The curvature of the energy in N for hard-core bosons on a graph of five sites and six bonds

The bonds ⟨ij⟩ are 1–2, 1–3, 2–3, 2–4, 3–4, 4–5. N bosons, at most one to a site, have H = Σ [V nᵢnⱼ − t(bᵢ†bⱼ + bⱼ†bᵢ)]. With E(N) the lowest eigenvalue, is G = E(N + 1) + E(N − 1) − 2E(N) positive?
  (a) N = 3; t = 1; V = −2
  (b) N = 3; t = 1; V = 2

Bounds are rounded outwards (lower ones down, upper ones up). Percentages come from the rounded numbers as printed.

(a) Take N = 2. No off-diagonal element is positive, so by Perron–Frobenius some ground state is nonnegative and has every symmetry. Up to the site permutation (2 3), the amplitudes (with their weights) are ψ₁ on 11000 (2), ψ₂ on 10010 (1), ψ₃ on 10001 (1), ψ₄ on 01100 (1), ψ₅ on 01010 (2), ψ₆ on 01001 (2), ψ₇ on 00011 (1). The weight w counts the configurations that share an amplitude. H is symmetric for the squared norm Σ wψ², and ⟨H⟩ = Σ wψ(Hψ)/Σ wψ². On the amplitudes, H acts as
  (Hψ)₁ = −3ψ₁ − ψ₂ − ψ₄
  (Hψ)₂ = −2ψ₁ − ψ₃ − 2ψ₅
  (Hψ)₃ = −ψ₂ − 2ψ₆
  (Hψ)₄ = −2ψ₁ − 2ψ₄ − 2ψ₅
  (Hψ)₅ = −ψ₂ − ψ₄ − 3ψ₅ − ψ₆
  (Hψ)₆ = −ψ₃ − ψ₅ − ψ₆ − ψ₇
  (Hψ)₇ = −2ψ₆ − 2ψ₇
For any positive ψ, the lowest level is a weighted average of the entry-by-entry ratios Hψ/ψ, as the overlap of ψ with that nonnegative ground state shows. So the least ratio is a lower bound (Barta), while ⟨H⟩ is an upper bound. ψ = (26, 24, 9, 35, 31, 11, 7) gives Hψ = (−137, −123, −46, −184, −163, −58, −36), with ratios of about −5.27, −5.125, −5.11, −5.26, −5.26, −5.27, −5.14. The least gives E(2) ≥ −58/11 ≥ −5.2728, and ⟨H⟩ = (−7124 − 2952 − 414 − 6440 − 10106 − 1276 − 252)/(1352 + 576 + 81 + 1225 + 1922 + 242 + 49) ≤ −5.2439.

Take N = 3. The amplitudes (with their weights) are ψ₁ on 11100 (1), ψ₂ on 11010 (2), ψ₃ on 11001 (2), ψ₄ on 10011 (1), ψ₅ on 01110 (1), ψ₆ on 01101 (1), ψ₇ on 01011 (2). Now
  (Hψ)₁ = −6ψ₁ − 2ψ₂
  (Hψ)₂ = −ψ₁ − 5ψ₂ − ψ₃ − ψ₅
  (Hψ)₃ = −ψ₂ − 3ψ₃ − ψ₄ − ψ₆
  (Hψ)₄ = −2ψ₃ − 2ψ₄ − 2ψ₇
  (Hψ)₅ = −2ψ₂ − 6ψ₅ − ψ₆
  (Hψ)₆ = −2ψ₃ − ψ₅ − 2ψ₆ − 2ψ₇
  (Hψ)₇ = −ψ₄ − ψ₆ − 5ψ₇
ψ = (32, 29, 10, 6, 39, 13, 7) gives Hψ = (−250, −226, −78, −46, −305, −99, −54), with ratios of about −7.81, −7.79, −7.8, −7.67, −7.82, −7.62, −7.71. The least gives E(3) ≥ −305/39 ≥ −7.8206, and ⟨H⟩ = (−8000 − 13108 − 1560 − 276 − 11895 − 1287 − 756)/(1024 + 1682 + 200 + 36 + 1521 + 169 + 98) ≤ −7.7974.

Take N = 4. The amplitudes (with their weights) are ψ₁ on 11110 (1), ψ₂ on 11101 (1), ψ₃ on 11011 (2), ψ₄ on 01111 (1). Now
  (Hψ)₁ = −10ψ₁ − ψ₂
  (Hψ)₂ = −ψ₁ − 6ψ₂ − 2ψ₃
  (Hψ)₃ = −ψ₂ − 7ψ₃ − ψ₄
  (Hψ)₄ = −2ψ₃ − 8ψ₄
ψ = (37, 11, 5, 5) gives Hψ = (−381, −113, −51, −50), with ratios of about −10.30, −10.27, −10.2, −10. The least gives E(4) ≥ −381/37 ≥ −10.2973, and ⟨H⟩ = (−14097 − 1243 − 510 − 250)/(1369 + 121 + 50 + 25) = −3220/313 ≤ −10.2875.

Hence G ≥ −10.2973 − 5.2728 − 2·(−7.7974) = 0.0247 and G ≤ −10.2875 − 5.2439 − 2·(−7.8206) = 0.1098, a range of 136% of the uncertified numerical value 0.0627. So G > 0, and at any chemical potential μ strictly between −2.5246 and −2.4999, E − μN is lower at N = 3 than at 2 or 4.

(b) Take N = 2. Up to the site permutation (2 3), the amplitudes (with their weights) are ψ₁ on 11000 (2), ψ₂ on 10010 (1), ψ₃ on 10001 (1), ψ₄ on 01100 (1), ψ₅ on 01010 (2), ψ₆ on 01001 (2), ψ₇ on 00011 (1). Now
  (Hψ)₁ = ψ₁ − ψ₂ − ψ₄
  (Hψ)₂ = −2ψ₁ − ψ₃ − 2ψ₅
  (Hψ)₃ = −ψ₂ − 2ψ₆
  (Hψ)₄ = −2ψ₁ + 2ψ₄ − 2ψ₅
  (Hψ)₅ = −ψ₂ − ψ₄ + ψ₅ − ψ₆
  (Hψ)₆ = −ψ₃ − ψ₅ − ψ₆ − ψ₇
  (Hψ)₇ = −2ψ₆ + 2ψ₇
ψ = (2, 5, 5, 2, 3, 5, 2) gives Hψ = (−5, −15, −15, −6, −9, −15, −6), with ratios −2.5, −3, −3, −3, −3, −3, −3. The least gives E(2) ≥ −3, and ⟨H⟩ = (−20 − 75 − 75 − 12 − 54 − 150 − 12)/(8 + 25 + 25 + 4 + 18 + 50 + 4) = −199/67 ≤ −2.9701.

Take N = 3. The amplitudes (with their weights) are ψ₁ on 11100 (1), ψ₂ on 11010 (2), ψ₃ on 11001 (2), ψ₄ on 10011 (1), ψ₅ on 01110 (1), ψ₆ on 01101 (1), ψ₇ on 01011 (2). Now
  (Hψ)₁ = 6ψ₁ − 2ψ₂
  (Hψ)₂ = −ψ₁ + 3ψ₂ − ψ₃ − ψ₅
  (Hψ)₃ = −ψ₂ + ψ₃ − ψ₄ − ψ₆
  (Hψ)₄ = −2ψ₃ + 2ψ₄ − 2ψ₇
  (Hψ)₅ = −2ψ₂ + 6ψ₅ − ψ₆
  (Hψ)₆ = −2ψ₃ − ψ₅ + 2ψ₆ − 2ψ₇
  (Hψ)₇ = −ψ₄ − ψ₆ + 3ψ₇
ψ = (4, 13, 40, 36, 9, 39, 18) gives Hψ = (−2, −14, −48, −44, −11, −47, −21), with ratios of about −0.5, −1.08, −1.2, −1.22, −1.22, −1.21, −1.17. The least gives E(3) ≥ −11/9 ≥ −1.2223, and ⟨H⟩ = (−8 − 364 − 3840 − 1584 − 99 − 1833 − 756)/(16 + 338 + 3200 + 1296 + 81 + 1521 + 648) = −2121/1775 ≤ −1.1949.

Take N = 4. The amplitudes (with their weights) are ψ₁ on 11110 (1), ψ₂ on 11101 (1), ψ₃ on 11011 (2), ψ₄ on 01111 (1). Now
  (Hψ)₁ = 10ψ₁ − ψ₂
  (Hψ)₂ = −ψ₁ + 6ψ₂ − 2ψ₃
  (Hψ)₃ = −ψ₂ + 5ψ₃ − ψ₄
  (Hψ)₄ = −2ψ₃ + 8ψ₄
ψ = (4, 22, 24, 11) gives Hψ = (18, 80, 87, 40), with ratios of about 4.5, 3.64, 3.625, 3.64. The least gives E(4) ≥ 29/8 = 3.625, and ⟨H⟩ = (72 + 1760 + 4176 + 440)/(16 + 484 + 1152 + 121) = 6448/1773 ≤ 3.6368.

Hence G ≥ 3.625 − 3 − 2·(−1.1949) = 3.0148 and G ≤ 3.6368 − 2.9701 − 2·(−1.2223) = 3.1113, a range of 3.2% of the numerical value 3.052. So G > 0, and at any chemical potential μ strictly between 1.8051 and 4.8199, E − μN is lower at N = 3 than at 2 or 4.